Consistent marginals for a spin-(½, 3/2, ½) Heisenberg strip with three sites, five squares and two hexagons per cell

Each cell n ∈ ℤ has spins aₙ, bₙ and cₙ of lengths ½, 3/2 and ½ (ħ = 1), and

H = Σₙ [aₙ·bₙ + aₙ·cₙ + aₙ·aₙ₊₁ + bₙ·cₙ₊₁ + cₙ·bₙ₊₁ + cₙ·aₙ₊₂].

Bound the ground-state energy per cell, e, by requiring a cluster's density matrix to look translation invariant.

Gaps and percentages come from the printed, rounded numbers, unless stated otherwise.

On the consecutive sites b₁, c₁, a₂, b₂, c₂, a₃, b₃ (written b₁…b₃), sharing each term equally among its copies gives

K = (1/2) (a₂·b₂ + a₃·b₃ + c₁·b₂ + c₂·b₃) + a₂·c₂ + a₂·a₃ + b₁·c₂ + c₁·a₃,

whose translates add up to H. The lowest sectors of K begin at −3.700 for total spin ½ (29 multiplets), −4.0654 for 3/2 (46) and −3.891 for 5/2 (45). So e ≥ −4.066 (bounds are verified and rounded outwards). Averaged over translations, the true state has the same reduced density matrix (marginal) on b₁…b₂ and b₂…b₃, and minimizing ⟨K⟩ under that condition raises the bound to −3.922. To see what matters, each row below requires one more operator to have the same mean on all its copies in the cluster. Each was picked for its gain and simplicity, from up to 13 tried at that step.

operator | copies' means in the previous optimal density matrix | e ≥ | part of the full gain so far | lost if only this row is dropped (from unrounded values)
cₙ·bₙ₊₁ | −1.12, −0.79 | −3.995 | 49% | 29%
aₙ·bₙ | −1.10, −0.89 | −3.958 | 75% | 7%
cₙ·aₙ₊₁ | 0.243, 0.211 | −3.937 | 90% | 15%
{cₙ·bₙ, bₙ·aₙ₊₁} (anticommutator) | 0.947, 1.024 | −3.929 | 95% | 6%
(bₙ·bₙ₊₁)(cₙ·aₙ₊₁) | −0.641, −0.562 | −3.925 | 98% | 4%
(bₙ·aₙ₊₁)(cₙ·bₙ₊₁) | −0.623, −0.658 | −3.923 | 99% | 1%

The multipliers of these conditions add terms that cancel between translates. Rounded, they give the certificate

K′ = 0.3 a₂·b₂ + 0.7 a₃·b₃ + a₂·c₂ + a₂·a₃ + b₁·c₂ + 0.1 c₁·b₂ + 0.9 c₂·b₃ + c₁·a₃ + 1.3 c₁·a₂ − 1.3 c₂·a₃ − 0.15 {c₁·b₁, b₁·a₂} + 0.15 {c₂·b₂, b₂·a₃} − 0.1 (b₁·b₂)(c₁·a₂) + 0.1 (b₂·b₃)(c₂·a₃) + 0.1 (b₁·a₂)(c₁·b₂) − 0.1 (b₂·a₃)(c₂·b₃).

The lowest sectors of K′ begin at −3.901 for total spin ½, −3.9275 for 3/2 and −3.912 for 5/2. So e ≥ −3.928. The last row's −3.923 uses the multipliers before rounding, and the full −3.922 uses all the conditions, in separate certificates.

Matrix-product states of bond dimension χ give e ≤ −3.357 (χ = 2), −3.608 (χ = 4), −3.675 (χ = 8), −3.688 (χ = 16) and −3.693 (χ = 32). The best product state found has −3.000, so the correlation energy is about 0.693. The table's three lower bounds impose no condition, equal means for the terms of H, and equal marginals. The gap from the third to −3.693 is given relative to the correlation energy.

best cluster tried of each length | states | no condition | terms of H | marginals | gap | time
b₁…b₃ | 1024 | −4.066 | −3.958 | −3.922 | 33% | 0.4 s
b₁…c₃ | 2048 | −4.081 | −3.924 | −3.870 | 26% | 0.6 s
b₁…a₄ | 4096 | −4.010 | −3.823 | −3.800 | 15% | 2 s

Hence −3.800 ≤ e ≤ −3.693. The lower bound comes from the marginals on b₁…a₄, by a separate certificate that is not printed. On b₁…a₄, operators outside H close 18% of the gap left at −3.823.

uncertified mean (a selection) | optimum on 7 spins | on 9 | trial state
aₙ·bₙ | −1.022 | −1.077 | −1.044
aₙ·cₙ | −0.315 | −0.263 | −0.260
aₙ·aₙ₊₁ | −0.329 | −0.275 | −0.270
bₙ·cₙ₊₁ | −0.976 | −0.964 | −0.929
cₙ·bₙ₊₁ | −0.934 | −0.961 | −0.943
cₙ·aₙ₊₂ | −0.346 | −0.260 | −0.248
cₙ·aₙ₊₁ | 0.227 | 0.231 | 0.231
{cₙ·bₙ, bₙ·aₙ₊₁} | 0.971 | 0.982 | 0.935

The optimum has entropy 2.56 bits on b₁…b₃ but 3.07 on b₁…b₂, a drop that no translation-invariant state can have. On b₁…a₄ the drop is 0.46 bits.